Ising model on the stacked kagome lattice, with J₁, J₁′, J₂, J₃ and J₄

The infinite stacked kagome lattice consists of the integer points (x, y, z) with x and y not both even, with metric R² = x² + xy + y² + z². Each site has a spin σ = ±1, and H = Σ J σᵢσⱼ, counting each pair once, with couplings labelled by symmetry class.

class | R² | example | pairs per site
1 | 1 | (1,0,0) to (0,1,0), Δz = 0 | 2
1′ | 1 | (1,0,0) to (1,0,1), Δz = ±1 | 1
2 | 2 | (0,1,0) to (1,0,1) | 4
3 | 3 | (−1,0,0) to (0,1,0) | 2
4 | 4 | (−1,0,0) to (0,1,1), Δz = ±1 | 4

Bound the ground-state energy per site, E₀, for (J₁, J₁′, J₂, J₃, J₄) = (8, 5, 6, 4, −2), (5, 3, 2, −1, −1), (10, −2, −3, 3, 4) and (5, −3, −3, 1, 1).

With spatial averages C = ⟨σᵢσⱼ⟩, the energy per site is E = 2J₁C₁ + J₁′C₁′ + 4J₂C₂ + 2J₃C₃ + 4J₄C₄. An inequality that holds in every state of a small cluster can be averaged over all the cluster's symmetry images. That makes it a linear constraint on these moments in any configuration, periodic or not. Below, a, b, c, … are the values on a cluster's sites, in order, and brackets give the classes of their pairs. Each step adds a constraint that the last optimum violates, and minimizes E again. The steps were picked from a wider search, with the final certificate known.

For (8, 5, 6, 4, −2), E = 16C₁ + 5C₁′ + 24C₂ + 8C₃ − 8C₄. Term by term, E ≥ −61 at the moments (C₁, C₁′, C₂, C₃, C₄) = (−1, −1, −1, −1, 1).
On the triangle a (1,0,0), b (0,1,0), c (1,1,1) [ab in class 1; ac, bc in 2], ⟨(a+b+c)²⟩ = 3 + 2C₁ + 4C₂ ≥ 1, as the sum is odd, so L₁ = 1 + C₁ + 2C₂ ≥ 0. It was −2 at the last optimum; now linear programming gives E ≥ −37 at (−1, −1, 0, −1, 1).
On the triangle a (−1,0,0), b (0,1,0), c (1,−1,1) [ab in 3; ac, bc in 4], (a+b−c)² ≥ 1 gives L₂ = 1 + C₃ − 2C₄ ≥ 0. It was −2; now E ≥ −29 at (−1, −1, 0, −1, 0).
On (1,0,0), (0,1,0), (1,0,1) [ab in 1; ac in 1′; bc in 2], (a+b+c)² ≥ 1 gives L₃ = 1 + C₁ + C₁′ + C₂ ≥ 0. It was −1; now E ≥ −24 at (−1, 0, 0, −1, 0).
On (1,0,0), (0,1,0), (1,1,0) [all pairs in class 1], (a+b+c)² ≥ 1 gives L₄ = 1 + 3C₁ ≥ 0. It was −2; now E ≥ −23 at (−1/3, −1/3, −1/3, −1, 0).
On (1,0,0), (−1,1,0), (0,1,1) [ac, bc in 2; ab in 3], (a+b+c)² ≥ 1 gives L₅ = 1 + 2C₂ + C₃ ≥ 0. It was −2/3; now E ≥ −61/3 at (−1/3, −1/3, −1/3, −1/3, 1/3).
On a (1,0,0), b (0,1,0), c (1,1,0), d (1,0,1), e (0,1,1) [ab, ac, bc, de in 1; ad, be in 1′; ae, bd, cd, ce in 2], ⟨(a+b+c+d+e)²⟩ = 5 + 8C₁ + 4C₁′ + 8C₂ ≥ 1, so L₆ = 1 + 2C₁ + C₁′ + 2C₂ ≥ 0. It was −2/3; now E ≥ −17 at (−1/3, 1/3, −1/3, −1/3, 1/3).
On a (1,−1,0), b (−1,0,0), c (0,1,0), d (−1,0,1), e (0,1,1) [bd, ce in 1′; ab, ac, bc, de in 3; ad, ae, be, cd in 4], ⟨(a+b+c−d−e)²⟩ = 5 − 4C₁′ + 8C₃ − 8C₄ ≥ 1, so L₇ = 1 − C₁′ + 2C₃ − 2C₄ ≥ 0. It was −2/3; now E ≥ −16 at (0, 0, −1/2, 0, 1/2).
The certificate is E + 16 = 3L₁ + (5/2)L₂ + (5/2)L₅ + (13/2)L₆ + (3/2)L₇, in which no term is negative. From above, a search of periodic cells suggests σ = −1 only at (1,0,0), (0,1,0), (1,1,0), (3,1,0), (1,2,0), (2,3,0), (3,0,1), (3,1,1), (1,2,1), (0,3,1), (2,3,1), (3,3,1), with periods (0,0,2), (4,0,0), (0,4,0) (24-site cell). Per cell 24 of 48, 12 of 24, 72 of 96, 24 of 48 and 24 of 96 pairs are antiparallel, which matches the optimum, so E₀ = −16.
Relative to the ordering energy (a uniformly random configuration’s energy minus this one’s), 16, the gap went 281%, 131%, 81%, 50%, 44%, 27%, 6.3%, 0, and dropping one constraint reopens it to 19% (L₁), 10% (L₂), 31% (L₅), 27% (L₆) or 6.3% (L₇). For general couplings the multipliers are 2J₂ − J₁′ − 2J₃ − 2J₄ on L₁, (J₁′ + 2J₂ − 2J₁ − 2J₃ − 6J₄)/2 on L₂, (J₁′ + 2J₂ + 2J₃ + 2J₄ − 2J₁)/2 on L₅, (2J₁ + J₁′ − 2J₂ + 2J₃ + 2J₄)/2 on L₆ and (2J₁ − J₁′ − 2J₂ + 2J₃ + 2J₄)/2 on L₇. Varying J₂ alone, the proof holds for 9/2 ≤ J₂ ≤ 15/2.

For (5, 3, 2, −1, −1), E = 10C₁ + 3C₁′ + 8C₂ − 2C₃ − 4C₄. With L₁ to L₇, E ≥ −11 at (−1/3, 1/3, −1/3, 1, 1).
On (0,−1,0), (1,0,0), (1,0,1) [bc in 1′; ab in 3; ac in 4], (b+c−a)² ≥ 1 gives L₈ = 1 + C₁′ − C₃ − C₄ ≥ 0. It was −2/3; now E ≥ −83/9 at (−1/3, 1/3, −1/3, 5/9, 7/9).
The certificate is E + 83/9 = (11/3)L₁ + (2/3)L₂ + (17/9)L₄ + (1/3)L₆ + (8/3)L₈. Take σ = −1 only where x − y + 3z ≡ 0, 1, 4 mod 6 (18-site cell). Per cell 24 of 36, 6 of 18, 48 of 72, 8 of 36 and 8 of 72 pairs are antiparallel, which matches the optimum, so E₀ = −83/9.
Relative to the ordering energy, 83/9, the gap went 19%, 0, and dropping one constraint reopens it to 27% (L₁), 1.2% (L₂), 41% (L₄), 2.4% (L₆) or 19% (L₈). The simpler choice of σ = +1 only where x − y ≡ 0 mod 3 (9-site cell) has moments (−1/3, 1, −1/3, 1, 1), so the certificate's nonzero term is L₆ = 2/3, and it lies (1/3)·(2/3) = 2/9 above the lower bound.

For (10, −2, −3, 3, 4), E = 20C₁ − 2C₁′ − 12C₂ + 6C₃ + 16C₄. With L₁ to L₈, E ≥ −128/3 at (−1/3, 1, 1, −1, −1).
On the sites of L₂, (a+b+c)² ≥ 1 gives L₉ = 1 + C₃ + 2C₄ ≥ 0. It was −2; now E ≥ −92/3 at (−1/3, 1, 1, 1, −1).
On the sites of L₁, (a+b−c)² ≥ 1 gives L₁₀ = 1 + C₁ − 2C₂ ≥ 0. It was −4/3; now E ≥ −68/3 at (−1/3, 1, 1/3, 1, −1).
On the sites of L₈, (a−b+c)² ≥ 1 gives L₁₁ = 1 − C₁′ − C₃ + C₄ ≥ 0. It was −2; now E ≥ −20 at (−1/3, 1, 1/3, −1/3, −1/3).
On the sites of L₃, (a+b−c)² ≥ 1 gives L₁₂ = 1 + C₁ − C₁′ − C₂ ≥ 0. It was −2/3; now E ≥ −176/9 at (−1/3, 1/3, 1/3, 1/9, −5/9).
On the sites of L₆, ⟨(a+b+c−d−e)²⟩ = 5 + 8C₁ − 4C₁′ − 8C₂ ≥ 1, so L₁₃ = 1 + 2C₁ − C₁′ − 2C₂ ≥ 0. It was −2/3; now E ≥ −172/9 at (−1/3, −1/3, 1/3, 5/9, −7/9).
The certificate is E + 172/9 = (40/9)L₄ + (22/3)L₉ + (16/3)L₁₀ + (4/3)L₁₁ + (2/3)L₁₃. Take σ = −1 only at (1,0,0), (0,1,0), (3,1,0), (1,2,0), (1,0,1), (3,0,1), (1,1,1), (0,3,1), with periods (0,0,2), (2,2,0), (−2,4,0) (18-site cell). Per cell 24 of 36, 12 of 18, 24 of 72, 8 of 36 and 64 of 72 pairs are antiparallel, which matches the optimum, so E₀ = −172/9.
Relative to the ordering energy, 172/9, the gap went 123%, 60%, 19%, 4.7%, 2.3%, 0, and dropping one constraint reopens it to 12% (L₄), 67% (L₉), 19% (L₁₀), 4.7% (L₁₁) or 2.3% (L₁₃). For general couplings the multipliers are (6J₁ + 3J₁′ + 6J₂ − 4J₃ + 4J₄)/9 on L₄, (2J₃ + 4J₄)/3 on L₉, (3J₁′ − 6J₂ − 4J₃ + 4J₄)/3 on L₁₀, (4J₄ − 4J₃)/3 on L₁₁ and (4J₃ − 3J₁′ − 4J₄)/3 on L₁₃. Varying J₁′ alone, the proof holds for −22/3 ≤ J₁′ ≤ −4/3. Below −22/3 the structure is beaten by σ = −1 only where x ≡ 0 mod 2 (3-site cell), with moments (−1/3, 1, −1/3, −1/3, −1/3). Above −4/3 it is beaten by σ = −1 only where 2x − 2y + 3z ≡ 0, 1, 2 mod 6 (18-site cell), with moments (−1/3, −1, 1/3, 1, −1).

For (5, −3, −3, 1, 1), E = 10C₁ − 3C₁′ − 12C₂ + 2C₃ + 4C₄. With L₁ to L₁₃, E ≥ −25/3 at (−1/3, −1/3, 1/3, −7/9, −1/9).
The certificate is E + 25/3 = (1/3)L₄ + 2L₉ + 3L₁₀ + 3L₁₃. Take σ = −1 only at (1,−1,0), (0,1,0), (1,1,0), (1,2,0), (1,0,1), (1,1,1), with periods (0,0,2), (2,0,1), (−2,4,0) (12-site cell). Per cell 16 of 24, 8 of 12, 16 of 48, 8 of 24 and 40 of 48 pairs are antiparallel, and the moments are (−1/3, −1/3, 1/3, 1/3, −2/3), so E₀ = −25/3.
Relative to the ordering energy, 25/3, dropping one constraint reopens the gap to 2.0% (L₄), 48% (L₉), 32% (L₁₀) or 24% (L₁₃). The simpler choice of σ = −1 only at (0,1,0), (1,1,1), with periods (2,0,0), (0,2,0), (0,0,2) (6-site cell) has moments (−1/3, −1/3, 1/3, −1/3, 1/3), so the certificate's nonzero term is L₉ = 4/3, and it lies 2·(4/3) = 8/3 above the lower bound.

The searches whose results were kept took 1 s.